A two-dimensional donor in a disc with a harmonic potential: local-energy bounds

In effective atomic units, H = −½∇² − 1/r + 0.125r² acts in the 2D continuum region r < 2, with ψ = 0 at r = 2. States go as e^(imφ). Bound E, the lowest level with m = −2, from both sides. Levels are counted within that sector.

Bounds, including intermediate ones, are rounded outwards (lower ones down, upper ones up). Gaps and shortfalls come from the printed numbers.

The term 0.125r² is at least 0. Removing the wall at r = 2 lowers every level, to the Coulomb level n = 2 + 1/2 = 5/2, so E ≥ −1²/(2·2.5²) = −0.08000. A share 0.16 of the kinetic energy holds −1/r above its level n = 5/2, −0.08/0.16. The other 0.84 sees the empty cavity, whose lowest level exceeds 3.296, so E ≥ 0.84·3.296 − 0.08/0.16 ≥ 2.268. The tangent 1/r ≤ (15/32)/r² + 8/15 turns the empty cavity's Bessel order 2 into 7/4. That function's first positive zero exceeds 4.816, so E ≥ 4.816²/8 − 8/15 ≥ 2.365.

Put r = 2x and write the radial function as r² f(x). On 0 < x < 1,
  Hf = [−x f″ − 5f′ − (4 − 4x³)f]/(8x).
The boundary condition is f(1) = 0. If f > 0 inside, E lies between the extremes of the local energy e = Hf/f (Barta). For e to stay finite, f needs f′(0) = −(4/5)f(0) (the cusp) and f″(1) = −5f′(1).

For f = a₀ + a₁x + a₂x² + a₃x³ that means 4a₀ + 5a₁ = 0, a₀ + a₁ + a₂ + a₃ = 0 and 5a₁ + 12a₂ + 21a₃ = 0, so f = 45 − 36x − 41x² + 32x³ = (1 − x)(45 + 9x − 32x²). Then e = (159 + 32x + 45x² + 9x³ − 32x⁴)/(90 + 18x − 64x²), which is least at x = 0 and greatest at x = 1, so 53/30 ≤ E ≤ 213/44.

Degree 4 allows:
  f = (1 − x)(5 + x − 6x² + 2x³) = 5 − 4x − 7x² + 8x³ − 2x⁴,
  f′ = −4 − 14x + 24x² − 8x³,
  f″ = −14 + 48x − 24x²,
  8x·Hf = 100x − 140x² + 52x³ − 8x⁴ − 28x⁵ + 32x⁶ − 8x⁷,
  e = (25 − 10x + 3x² + x³ − 6x⁴ + 2x⁵)/(10 + 2x − 12x² + 4x³).
Expand both polynomials in x^j(1 − x)^(5 − j):
j | numerator | denominator | ratio
0 | 25 | 10 | 2.50
1 | 115 | 52 | 2.21
2 | 213 | 96 | 2.22
3 | 200 | 80 | 2.50
4 | 90 | 30 | 3.00
5 | 15 | 4 | 3.75
The denominators are positive, so f has no other zero and e is a weighted mean of the ratios. Rows 1 and 5 prove 2.21 ≤ E ≤ 3.75.

Degree 6 does better:
  f = (1 − x)(30 + 6x − 38x² − 7x³ + 29x⁴ − 10x⁵) = 30 − 24x − 44x² + 31x³ + 36x⁴ − 39x⁵ + 10x⁶,
  f′ = −24 − 88x + 93x² + 144x³ − 195x⁴ + 60x⁵,
  f″ = −88 + 186x + 432x² − 780x³ + 300x⁴,
  8x·Hf = 624x − 475x² − 1156x³ + 1515x⁴ − 620x⁵ + 84x⁶ + 144x⁷ − 156x⁸ + 40x⁹,
  e = (624 + 149x − 1007x² + 508x³ − 112x⁴ − 28x⁵ + 116x⁶ − 40x⁷)/(240 + 48x − 304x² − 56x³ + 232x⁴ − 80x⁵).
Expand both polynomials in x^j(1 − x)^(7 − j):
j | numerator | denominator | ratio
0 | 624 | 240 | 2.6000
1 | 4517 | 1728 | 2.6140
2 | 12991 | 5024 | 2.5858
3 | 19548 | 7544 | 2.5912
4 | 16670 | 6328 | 2.6343
5 | 7953 | 3000 | 2.6510
6 | 1983 | 760 | 2.6092
7 | 210 | 80 | 2.6250
Rows 2 and 5, rounded outwards, prove 2.5857 ≤ E ≤ 2.6510. Subdivision sharpens that to 2.6000 ≤ E ≤ 2.6280, with e least at x = 0.

The next level in the sector is Δ ≈ 5.32 higher. Polynomials fitted to flatten e about a numerical solution's energy, checked exactly, give:
degree | lower | upper | gap/Δ | seconds
5 | 2.51 | 2.73 | 0.041 | 0.008
7 | 2.6137 | 2.6217 | 0.0015 | 0.01
9 | 2.61775 | 2.61793 | 3.4e-5 | 0.01
11 | 2.6178404 | 2.6178431 | 5.1e-7 | 0.02

At E ≈ 2.618 the eigenfunction's series begins 1 − 0.8x − 1.48x² + 1.08x³ + 0.958x⁴ − 0.659x⁵, and f/30 begins 1 − 0.8x − 1.47x² + 1.03x³ + 1.2x⁴ − 1.3x⁵. The printed f of degree 6 has ⟨r⟩ ≈ 1.208, against 1.207 for the eigenfunction (both uncertified). Its bounds are 0.0053 Δ apart, while its mean energy is only 2.6e-6 Δ above E (from unrounded values). The comparison bounds fall short of the best upper bound by 0.51 Δ (free atom), 0.066 Δ (shared kinetic energy) and 0.048 Δ (inverse-square tangent).

The sector's lowest level of H + g/r is concave in g, with slope ⟨1/r⟩. Local-energy bounds put it above 2.70730 at g = 0.1, above 2.52808 at g = −0.1 and below 2.61785 at g = 0. The two chords give 0.8945 ≤ ⟨1/r⟩ ≤ 0.8977.